An electron in a layer with a Coulomb-like wall potential and an electric field: hypervirial bounds

In effective atomic units, H = −½ d²/dz² + 1/z − ½z acts in the 1D continuum region 0 < z < 4, with ψ = 0 on both walls. The electric force is 0.5, towards the right wall. Use moments of the density to locate E, the lowest level, and its force on the wall at z = R = 4, meaning −∂E/∂R at fixed potential.

Bounds, including intermediate ones, are rounded outwards (lower ones down, upper ones up), and the e at which the search starts is rounded down. Gaps come from the printed numbers.

With z = 4x and e = 32E, u = ψ obeys −u″ + Qu = eu, where Q = 8/x − 64x. Let ∫u² dx = 1 and w = u′(1)². For g(0) = 0, the commutator with g∂ + ∂g gives ⟨Dg⟩ = g(1)w, where Dg = ½g‴ + 2(e − Q)g′ − Q′g. So
  g = x: w = 2e − 8⟨1/x⟩ + 192⟨x⟩
  g = x²: w = 4e⟨x⟩ − 24 + 320⟨x²⟩
  g = x³: w = 6e⟨x²⟩ + 3 − 40⟨x⟩ + 448⟨x³⟩
  g = x⁴: w = 8e⟨x³⟩ + 12⟨x⟩ − 56⟨x²⟩ + 576⟨x⁴⟩
  g = x⁵: w = 10e⟨x⁴⟩ + 30⟨x²⟩ − 72⟨x³⟩ + 704⟨x⁵⟩
  g = x⁶: w = 12e⟨x⁵⟩ + 60⟨x³⟩ − 88⟨x⁴⟩ + 832⟨x⁶⟩
  g = x⁷: w = 14e⟨x⁶⟩ + 105⟨x⁴⟩ − 104⟨x⁵⟩ + 960⟨x⁷⟩
  g = x⁸: w = 16e⟨x⁷⟩ + 168⟨x⁵⟩ − 120⟨x⁶⟩ + 1088⟨x⁸⟩
If Dg > 0 inside and g(1) ≤ 0, the two sides have opposite signs, so no level has that e. Dg is linear in e, so checking two energies excludes all between. The windows below are placed knowing the levels, from local-energy bounds.

Since 1/z − ½z ≥ −1.75, and the lowest level without it is at least 0.3084, E ≥ −1.442. The search therefore starts at e = −47.

g = −x + 3x³ − 43x⁵ + 41x⁶ has g(1) = 0 and
  x·Dg = e(−2x + 18x³ − 430x⁵ + 492x⁶) + 8 + 9x − 312x² − 1290x³ + 6900x⁴ − 3608x⁵ − 30272x⁶ + 34112x⁷.
At e = −47 that is 8 + 103x − 312x² − 2136x³ + 6900x⁴ + 16602x⁵ − 53396x⁶ + 34112x⁷, which stays above 7.9 on 0 < x < 1, coming closest near x = 0.
At e = −30 that is 8 + 69x − 312x² − 1830x³ + 6900x⁴ + 9292x⁵ − 45032x⁶ + 34112x⁷, which stays above 2.5 on 0 < x < 1, coming closest near x = 0.67.
This excludes −47 ≤ e ≤ −30.

g = −x + 2x² − 52x³ + 287x⁴ − 719x⁵ + 753x⁶ − 270x⁷ has g(1) = 0 and
  x·Dg = e(−2x + 8x² − 312x³ + 2296x⁴ − 7190x⁵ + 9036x⁶ − 3780x⁷) + 8 − 204x + 5332x² − 37002x³ + 73652x⁴ + 70698x⁵ − 478096x⁶ + 626496x⁷ − 259200x⁸.
At e = −30 that is 8 − 144x + 5092x² − 27642x³ + 4772x⁴ + 286398x⁵ − 749176x⁶ + 739896x⁷ − 259200x⁸, which stays above 3.9 on 0 < x < 1, coming closest near x = 1.
At e = −25 that is 8 − 154x + 5132x² − 29202x³ + 16252x⁴ + 250448x⁵ − 703996x⁶ + 720996x⁷ − 259200x⁸, which stays above 1 on 0 < x < 1, coming closest near x = 0.34.
This excludes −30 ≤ e ≤ −25.

g = −x² − 5x³ + 60x⁴ − 317x⁵ + 829x⁶ − 1074x⁷ + 666x⁸ − 158x⁹ has g(1) = 0 and
  x·Dg = e(−4x² − 30x³ + 480x⁴ − 3170x⁵ + 9948x⁶ − 15036x⁷ + 10656x⁸ − 2844x⁹) + 9x + 920x² − 13190x³ + 70324x⁴ − 151162x⁵ + 416x⁶ + 569992x⁷ − 1009552x⁸ + 724608x⁹ − 192128x¹⁰.
At e = −2 that is 9x + 928x² − 13130x³ + 69364x⁴ − 144822x⁵ − 19480x⁶ + 600064x⁷ − 1030864x⁸ + 730296x⁹ − 192128x¹⁰, which stays above 0.5x on 0 < x < 1, coming closest near x = 0.52.
At e = 6 that is 9x + 896x² − 13370x³ + 73204x⁴ − 170182x⁵ + 60104x⁶ + 479776x⁷ − 945616x⁸ + 707544x⁹ − 192128x¹⁰, which stays above 0.69x on 0 < x < 1, coming closest near x = 0.43.
This excludes −2 ≤ e ≤ 6.

Local-energy bounds show that the lowest level is the only one between e = −25 and −2, with the next Δ ≈ 42.8 higher. For each degree of g, linear programs extend chains of excluded windows inwards from those two values until the steps become small, each aimed part of the way to the known level and checked exactly. On what is left, any g with g(1) = 1 puts w between the extremes of Dg.
degree | new windows | e ≥ | e ≤ | gap/Δ | w ≥ | w ≤ | seconds
4 | 0 | −25 | −2 | 0.54 | – | – | 0.04
6 | 0 | −25 | −2 | 0.54 | – | – | 0.05
8 | 9 | −24 | −7 | 0.40 | 15 | 92 | 0.2
10 | 12 | −16.3 | −12.4 | 0.091 | 51 | 89 | 0.4
12 | 14 | −14.3 | −12.7 | 0.037 | 71 | 88 | 0.6
14 | 15 | −13.56 | −12.78 | 0.018 | 79.3 | 87.9 | 0.7
16 | 12 | −13.31 | −12.79 | 0.012 | 82.0 | 87.9 | 0.7
The best of these give −0.416 ≤ E ≤ −0.399, and the force w/(2R³) = w/128 lies between 0.640 and 0.687.

The eigenfunction has e ≈ −12.79, ⟨1/x⟩ ≈ 1.624, ⟨x⟩ ≈ 0.6582 and ⟨x²⟩ ≈ 0.4546 (uncertified), so the first relation reads w ≈ −25.58 − 12.99 + 126.37 ≈ 87.8.